Stability against breakup of p p μ⁺ μ⁻ μ⁻

Five point charges move in continuous three-dimensional space, with H = Σ pᵢ²/2mᵢ + Σᵢ<ⱼ qᵢqⱼ/rᵢⱼ and ħ = 1. Particles 1 to 5 are p, p, μ⁺, μ⁻, μ⁻, with charges +1, +1, +1, −1, −1 and masses 8.88, 8.88, 1, 1, 1 in muon masses, so that energies are in muonic hartree. Only Coulomb forces act, and nothing decays. E is the bottom of the spectrum, at zero total momentum, with identical particles symmetric in space. Labels such as 14 name groups of particles. Is there a bound state, and by how much?

All bounds are rounded outwards (lower ones down, upper ones up). Percentages come from the printed numbers and, except the first trial function's, are rounded down.

By the HVZ theorem the continuum starts at the lowest breakup into two fragments. A trial energy proves binding only against lower bounds on those. A fragment with no attraction counts as 0, and a pair with attraction −g/r and ν = 1/mᵢ + 1/mⱼ has −g²/(2ν). Triples are bounded below by a verified local energy (Barta) or by their pairs, and quadruples by a splitting into triples or by H₂'s clamped-nuclei curve. Upper bounds come from Gaussians or from their own breakups. Rounded outwards:
14 (p μ⁻), 15, 24, 25: g = 1, ν = 1/8.88 + 1, energy [−0.449393, −0.449392]
34 (μ⁺ μ⁻), 35: g = 1, ν = 2, energy −0.25
124 (p p μ⁻), 125: [−0.495895, −0.494384], at least 10% below its pair 14
134 (p μ⁺ μ⁻), 135, 234, 235: [−0.450145, −0.449392], not shown to be below its pair 14
145 (p μ⁻ μ⁻), 245: [−0.474420, −0.471862], at least 4.9% below its pair 14
345 (μ⁺ μ⁻ μ⁻): [−0.263795, −0.262004], at least 4.8% below its pair 34
1234 (p p μ⁺ μ⁻), 1235: [−0.599861, −0.494384]
1245 (p p μ⁻ μ⁻): [−1.024529, −0.965466]
1345 (p μ⁺ μ⁻ μ⁻), 2345: [−0.834686, −0.730093]

The breakups, up to symmetry, are:
fragments | their charges | energy
1245 + 3 | 0, +1 | [−1.024529, −0.965466]
134 + 25 | +1, 0 | [−0.899538, −0.898784]
124 + 35 | +1, 0 | [−0.745895, −0.744384]
1345 + 2 | 0, +1 | [−0.834686, −0.730093]
1234 + 5 | +2, −1 | [−0.599861, −0.494384]
145 + 23 | −1, +2 | [−0.474420, −0.471862]
345 + 12 | −1, +2 | [−0.263795, −0.262004]
123 + 45 | +3, −2 | 0
The lowest is 1245 + 3.

A first trial function is exp(−Σ aᵢⱼrᵢⱼ²), with a₁₄ = a₁₅ = a₂₄ = a₂₅ = 0.098, a₃₄ = a₃₅ = 4.8×10⁻⁴ and the rest zero. Its kinetic energy is (3/2)Σaν ≈ (3/2)(4 × 0.098 × 1.113 + 2 × 4.8×10⁻⁴ × 2) ≈ 0.657. Each ⟨1/r⟩ is √(8/(πΩ)), where Ω is the pair's resistance in a network of conductances aᵢⱼ: Ω₁₂ = 10.20, Ω₁₃ = Ω₂₃ = 1047, Ω₁₄ = Ω₁₅ = Ω₂₄ = Ω₂₅ = 7.647, Ω₃₄ = Ω₃₅ = 1044, Ω₄₅ = 10.18. The potential energy is 0.4997 + 2 × 0.04932 − 4 × 0.5771 − 2 × 0.04939 + 0.5001 ≈ −1.309. The total, about −0.652, is 36% short of −1.024529.

Sums of such Gaussians, symmetrized and with every aᵢⱼ locally optimized as a random search adds terms, under a growing cap on their widths, give in ball arithmetic the upper bounds U. Margins are relative, and rounded down.
Gaussians | U | margin below −1.024529 | below −0.965466 (no proof) | seconds
1 | −0.8385 | −18.2% | −13.2% | 0.2
4 | −0.9408 | −8.18% | −2.56% | 1
12 | −0.9618 | −6.13% | −0.380% | 2.6
35 | −0.964958 | −5.82% | −0.0527% | 5.5
100 | −0.965412 | −5.78% | −0.00560% | 14
300 | −0.965455 | −5.77% | −0.00114% | 63

The best U stays 1.1×10⁻⁵ above the fragments' upper bound, with ⟨r₃₄⟩ = 240 in the last trial state. So no binding is found, though these bounds don't exclude it. A separate splitting of H into triples gives E ≥ −1.4479, so the binding energy is at most 0.483.